H₂⁺ at a bond length of 2 in a spheroidal cavity: finding a lower bound with a short, complete proof

An electron moves around two fixed nuclei on the z axis: A, of charge 1, at z = −1, and B, of charge 1, at z = 1. Its distances are a from A and b from B. A hard wall confines it to a + b ≤ 4. E is the ground-state energy. In atomic units, without the constant Coulomb energy between A and B,
  H = −∇²/2 + V, with V = −1/a − 1/b.
A large variational calculation gives a computed E, which guides the searches but is not used in the proofs. The task is to prove a lower bound without a basis set, and to find an upper bound.

The configurations are |a − b| ≤ 2 ≤ a + b ≤ 4. Let c = (a² + b² − 4)/(2ab), the cosine of the angle between the directions to A and B. The lowest state is unique and has no nodes, so it is a function of a and b that is symmetric in a and b. With Δ = ∇²,
  |∇a|² = 1, |∇b|² = 1, ∇a·∇b = c, Δa = 2/a, Δb = 2/b.

The local energy of φ = exp(−S) is
  W = Hφ/φ = V + ΔS/2 − |∇S|²/2.
For any state ψ of this form, integration by parts gives ⟨ψ|H − W|ψ⟩ = ∫|∇ψ − ψ∇φ/φ|²/2 ≥ 0, so E ≥ inf W (Barta's inequality). Here S must be finite inside the region. It may have cusps, but no kink across a surface, which would add a delta function to W. To be checked by hand, the proof must be short, so allow at most 30 terms in the numerator of W minus a constant, as one fraction in a and b. Limits are for ε → 0⁺. Proved bounds are rounded outwards.

A beam search adds simple terms to S one at a time, within that limit, with constants sized from the variational calculation. At each step it keeps up to three forms of S, judged by their gap to the computed E and the length of the numerator, and in all it tries about 10. The steps below retrace the start of the winning form, and show in hindsight that all but the last fall short of the final bound. Each new term is compared with others that are picked afterwards, from those that do clearly worse, or from the best few of those that are too long for the search.

Start with S = α(a + b) + β ln(4 − a − b), for which
  W = (α − 1)/a + (α − 1)/b − β/(a(4 − a − b)) − β/(b(4 − a − b)) − β/(4 − a − b)² − βc/(4 − a − b)² − (α − β/(4 − a − b))² − c(α − β/(4 − a − b))².
A search over simple configurations finds a few that bound inf W from above.
  At a = 2 + ε, b = ε (at B), εW tends to C₁ = α − β/2 − 1, which must not be negative.
  At a = 2.5, b = 0.5 (on the axis, on the side of B), W is W₁ = −2α² + 4αβ − 2β² + 12α/5 − 22β/5 − 12/5.
So inf W ≤ W₁ + 4C₁ = −2α² + 4αβ − 2β² + 32α/5 − 32β/5 − 32/5 = −32/25 − 2(5α − 5β − 8)²/25. Whatever the coefficients, that is at most −1.28.

Some candidates for a term γf, with all the coefficients optimized (computed):
  f | terms in the numerator | best γ | inf W
  a² + b² | 26 | −0.10 | −0.62
  ab/(3 + a + b) | 45 | 0.87 | −0.58
  ln(3 + ab) | 37 | 0.64 | −0.63
  (a + b)² | 28 | −0.031 | −1.24
Another candidate within the limit, (a − b)², does better at this step. But the winning form has f = a² + b², for which Δf = 12, so that S = α(a + b) + β ln(4 − a − b) + γ(a² + b²).
The winning form has one more term, (a + b)², which raises inf W to about −0.5180 (computed). But no short proof is found beyond this step, so stop here.
This step's optimum has α ≈ 0.580, β ≈ −1.00 and γ ≈ −0.101. To leave room to round the coefficients, aim for E ≥ −0.64.

Round the coefficients to fractions one at a time, optimizing the rest again. Repeat with larger denominators, and keep the shortest proof found. With S = 14(a + b)/25 − ln(4 − a − b) − (a² + b²)/10,
  ∂S/∂a = 14/25 − a/5 + 1/(4 − a − b) = (81 − 34a − 14b + 5a² + 5ab)/(25(4 − a − b))
  ∂S/∂b = 14/25 − b/5 + 1/(4 − a − b) = (81 − 14a − 34b + 5ab + 5b²)/(25(4 − a − b))
  ΔS = 28/(25a) + 28/(25b) − 6/5 + 2/(a(4 − a − b)) + 2/(b(4 − a − b)) + 2(1 + c)/(4 − a − b)²
Multiply W + 0.64 by D = 1250ab(4 − a − b)², which is positive, one part at a time:
  D(V + 0.64) = −20000a − 20000b + 10000a² + 32800ab + 10000b² − 1250a³ − 10150a²b − 10150ab² − 1250b³ + 800a³b + 1600a²b² + 800ab³
  DΔS/2 = −2500 + 16200a + 16200b − 6225a² − 24450ab − 6225b² + 700a³ + 8100a²b + 8100ab² + 700b³ − 750a³b − 1500a²b² − 750ab³
  D|∇S|²/2 = ab(81 − 34a − 14b + 5a² + 5ab)² + (81 − 14a − 34b + 5ab + 5b²)(81 − 34a − 14b + 5a² + 5ab)(−4 + a² + b²) + ab(81 − 14a − 34b + 5ab + 5b²)²
    = −26244 + 15552a + 15552b + 3037a² + 4474ab + 3037b² − 3608a³ − 10024a²b − 10024ab² − 3608b³ + 881a⁴ + 4224a³b + 5086a²b² + 4224ab³ + 881b⁴ − 70a⁵ − 750a⁴b − 1100a³b² − 1100a²b³ − 750ab⁴ − 70b⁵ + 50a⁵b + 100a⁴b² + 100a³b³ + 100a²b⁴ + 50ab⁵
  N = D(W + 0.64) = 23744 − 19352a − 19352b + 738a² + 3876ab + 738b² + 3058a³ + 7974a²b + 7974ab² + 3058b³ − 881a⁴ − 4174a³b − 4986a²b² − 4174ab³ − 881b⁴ + 70a⁵ + 750a⁴b + 1100a³b² + 1100a²b³ + 750ab⁴ + 70b⁵ − 50a⁵b − 100a⁴b² − 100a³b³ − 100a²b⁴ − 50ab⁵
Using the symmetry, put a = 2 + v − w and b = 2 − v − w, with 0 ≤ v ≤ 1 and 0 ≤ w ≤ 1. Then
  N = 8wN₁
  N₁ = 650 − 1671w + 1138w² − 75v²w − 87w³ + 120w⁴ + 50v⁴w − 50w⁵
    Its terms come closest to cancelling near v² = 0.75, w = 0.76, so try simple squares, including some that are small there, and choose among them by linear programming:
    = 70(3 − 4w)² + 3w(5 − 7v²)²/4 + (1 − w)(41 + 23w⁴)/4 + (1 − w)³(39 + 74w + 177w²)/4 + 45w(1 − v²)²/4 + 2v⁴w
In the final forms, every term is a product of squares and of factors that are nonnegative in the allowed ranges, so W ≥ −0.64 everywhere, and E ≥ −0.64.

For an upper bound, try ψ = P, with P equal to (4 − a − b) times a polynomial. With the parameters optimized (computed), a constant polynomial gives −0.395.
For one more term in it, eight candidates are tried. The best, and a few of those that do clearly worse, would give:
  (a − b)²: −0.399
  ab: −0.502
  a² + b²: −0.474
Keep ab.

Take S = 0 and P = (4 − a − b)(6 − ab). By the variational principle E ≤ ⟨WP² + |∇P|²/2⟩/⟨P²⟩, where ⟨X⟩ is the mean of X over the allowed region. Here
  W = V + ΔS/2 − |∇S|²/2 = −1/a − 1/b
  P² = 576 − 288a − 288b + 36a² − 120ab + 36b² + 96a²b + 96ab² − 12a³b − 8a²b² − 12ab³ − 8a³b² − 8a²b³ + a⁴b² + 2a³b³ + a²b⁴
  |∇P|²/2 = 36(1 + c) + 24a(1 + c) + 24b(1 + c) + 2a²(1 − 3c) − 8ab(3 + c) + 2b²(1 − 3c) − 4a³ − 4a²b(2 + 3c) − 4ab²(2 + 3c) − 4b³ + a⁴/2 + 2a³b(1 + c) + a²b²(4 + 5c) + 2ab³(1 + c) + b⁴/2
Put a = λ + μ and b = λ − μ. The volume element is proportional to λ² − μ², with μ from −1 to 1 and λ from 1 to 2. Every integrand is then a polynomial.
With the exact means, ⟨P²⟩ = 3839/225 and ⟨WP² + |∇P|²/2⟩ ≈ −8.551, which proves E ≤ −0.501.

Together, −0.64 ≤ E ≤ −0.501, a window of 0.139.